Order of two Bloch levels at Γ in a hexagonal lattice with plane group p3m1

A particle in the infinite continuum has H = −∇² + V, with

V = 0.3 C₁ + 0.1 C₂
C₁ = cos x + cos y + cos(x − y)
C₂ = sin 2x − sin 2y − sin(2x − 2y)

The coordinates are the phases bᵢ·r of the cell's reciprocal basis, so ∇² = ∂x² + ∂x∂y + ∂y², with energies in units of ħ²b₁²/2m. Reciprocal vectors G = (h, j) have integer entries, and |G|² = h² + hj + j².

At Bloch vector k = (0, 0), sector A is even under (x, y) → (−x + y, y) and (−y, −x). Sector B is odd under (−x + y, y) and (−y, −x). Bound their lowest levels, E_A and E_B, and Δ = E_B − E_A.

Bounds are rounded outwards (lower ones down, upper ones up). Percentages, and bounds on Δ for this V, come from the printed numbers.

Term by term V ≥ −(0.3×3 + 0.1×3) = −1.2, and subdividing the cell proves V ≥ v = −0.71.

Sector A has symmetrized waves of kinetic energy 0, 1, 1, …, of which eight are needed.

function | kinetic energy t | mean square
f₁ = 1 | 0 | 1
f₂ = cos x + cos y + cos(x − y) | 1 | 3/2
f₃ = sin x − sin y − sin(x − y) | 1 | 3/2
f₄ = cos(2x − y) + cos(x − 2y) + cos(x + y) | 3 | 3/2
f₅ = cos 2x + cos 2y + cos(2x − 2y) | 4 | 3/2
f₆ = sin 2x − sin 2y − sin(2x − 2y) | 4 | 3/2
f₇ = sin(3x − 2y) − sin(3x − y) + sin(2x − 3y) − sin(2x + y) − sin(x − 3y) + sin(x + 2y) | 7 | 3
f₈ = sin 3x − sin 3y − sin(3x − 3y) | 9 | 3/2

C₁f₁ = f₂
C₂f₁ = f₆
Vf₁ = 0.3 f₂ + 0.1 f₆
C₁f₂ = (3/2) f₁ + f₂ + f₄ + (1/2) f₅
C₂f₂ = (1/2) f₃ − (1/2) f₇ + (1/2) f₈
Vf₂ = 0.45 f₁ + 0.3 f₂ + 0.05 f₃ + 0.3 f₄ + 0.15 f₅ − 0.05 f₇ + 0.05 f₈

So f₁ has energy θ = 0, and squared couplings (after normalization) w₂ = 0.3²×(3/2) = 0.135 and w₆ = 0.1²×(3/2) = 0.015. Orthogonal to f₁ and f₂, H ≥ t + v ≥ 1 − 0.71 = 0.29. So E = −0.105 is a lower bound if the Schur complement of H − E on f₁ and f₂ is nonnegative. Each other function lowers that by at most the product of its couplings over t + v − E, which leaves [[a, b], [b, c]], with
a = 0.105 − 0.015/3.395 ≥ 0.1005
c = 2.1075 − 0.00375/0.395 − 0.135/2.395 − 0.03375/3.395 − 0.0075/6.395 − 0.00375/8.395 ≥ 2.03
b = 0.45
As a > 0 and ac ≥ b², E_A ≥ −0.105. From above, f₁ + u f₂ has energy (0.9 u + 1.95 u²)/(1 + 1.5 u²), and u = −0.21 gives E_A ≤ −0.096.

Sector B starts at t = 3, 7, 7, …, of which eight are needed.

function | t | mean square
g₁ = sin(2x − y) − sin(x − 2y) − sin(x + y) | 3 | 3/2
g₂ = cos(3x − 2y) − cos(3x − y) − cos(2x − 3y) + cos(2x + y) + cos(x − 3y) − cos(x + 2y) | 7 | 3
g₃ = sin(3x − 2y) + sin(3x − y) − sin(2x − 3y) − sin(2x + y) − sin(x − 3y) − sin(x + 2y) | 7 | 3
g₄ = sin(4x − 2y) − sin(2x − 4y) − sin(2x + 2y) | 12 | 3/2
g₅ = cos(4x − 3y) − cos(4x − y) − cos(3x − 4y) + cos(3x + y) + cos(x − 4y) − cos(x + 3y) | 13 | 3
g₆ = sin(4x − 3y) + sin(4x − y) − sin(3x − 4y) − sin(3x + y) − sin(x − 4y) − sin(x + 3y) | 13 | 3
g₇ = cos(5x − 3y) − cos(5x − 2y) − cos(3x − 5y) + cos(3x + 2y) + cos(2x − 5y) − cos(2x + 3y) | 19 | 3
g₈ = cos(5x − 4y) − cos(5x − y) − cos(4x − 5y) + cos(4x + y) + cos(x − 5y) − cos(x + 4y) | 21 | 3

C₁g₁ = (1/2) g₃
C₂g₁ = (1/2) g₂ + (1/2) g₅
Vg₁ = 0.05 g₂ + 0.15 g₃ + 0.05 g₅
C₁g₃ = g₁ + (1/2) g₃ + g₄ + (1/2) g₆
C₂g₃ = (1/2) g₅ + (1/2) g₇ + (1/2) g₈
Vg₃ = 0.3 g₁ + 0.15 g₃ + 0.3 g₄ + 0.05 g₅ + 0.15 g₆ + 0.05 g₇ + 0.05 g₈

Here θ = 3, and w₂ = 0.05²×2 = 0.005, w₃ = 0.15²×2 = 0.045 and w₅ = 0.05²×2 = 0.005. Keeping g₁ and g₃, with E = 2.9871 below 7 − 0.71:
a = 0.0129 − 0.005/3.3029 − 0.005/9.3029 ≥ 0.01084
c = 8.3258 − 0.09/8.3029 − 0.05/9.3029 − 0.005/15.3029 − 0.005/17.3029 ≥ 8.30897
|b| = |0.3 − 0.005/9.3029| ≤ 0.29947
As a > 0 and ac ≥ b², E_B ≥ 2.9871. From above, g₁ + u g₃ has energy (3 + 0.6 u + 14.3 u²)/(1 + 2 u²), and u = −0.036 gives E_B ≤ 2.9892.

So far 3.0831 ≤ Δ ≤ 3.0942, which already puts A lower. Now let P project on a sector's n functions of least kinetic energy, listed above or not. Ritz's upper bound ignores the rest. Schur's lower bound keeps the couplings to them, but lowers V to −0.71 among them. Aronszajn's lowers W = V + 0.71 ≥ 0 to WP(PWP)⁻¹PW, and also bounds the second level, which Temple's inequality needs.

sector | n | Ritz (upper) | Schur | Aronszajn | Temple | (upper − best lower)/splitting | time
A | 1 | 0.00 | −0.26 | −0.21 | −0.52 | 6.8% | 3 ms
A | 3 | −0.0968 | −0.1044 | −0.1040 | −0.1261 | 0.23% | 2 ms
A | 8 | −0.102781 | −0.102817 | −0.102816 | −0.103156 | 0.0011% | 2 ms
B | 1 | 3.000 | 2.984 | 2.984 | 2.983 | 0.52% | 2 ms
B | 3 | 2.98790 | 2.98741 | 2.98741 | 2.98674 | 0.016% | 2 ms
B | 8 | 2.98744963 | 2.98744882 | 2.98744882 | 2.98744599 | 2.6×10⁻⁵% | 2 ms

Hence 3.09022982 ≤ Δ ≤ 3.09026563, and A is lower. Among all the levels at this k (uncertified), E_A is band 1 and E_B is band 13.

First-order perturbation theory gives Δ = 3. Second order gives 0 − 0.135/1 − 0.015/4 ≈ −0.13875 for A, which is provably too low, by about 1.2% of |Δ|. For B it gives 3 − 0.05/4 − 0.005/10 ≈ 2.98700, which is provably too low, by about 0.015% of |Δ|.

By Hellmann–Feynman, ⟨C⟩ is a level's slope in that term's amplitude. Every term has mean 0 in f₁ and g₁. The means in the converged states are uncertified, and the last column is proved.

term | mean in state A | in state B | Δ without the term
C₁ | −0.56 | −0.07 | [3.00, 3.01]
C₂ | −0.08 | −0.03 | [3.08, 3.09]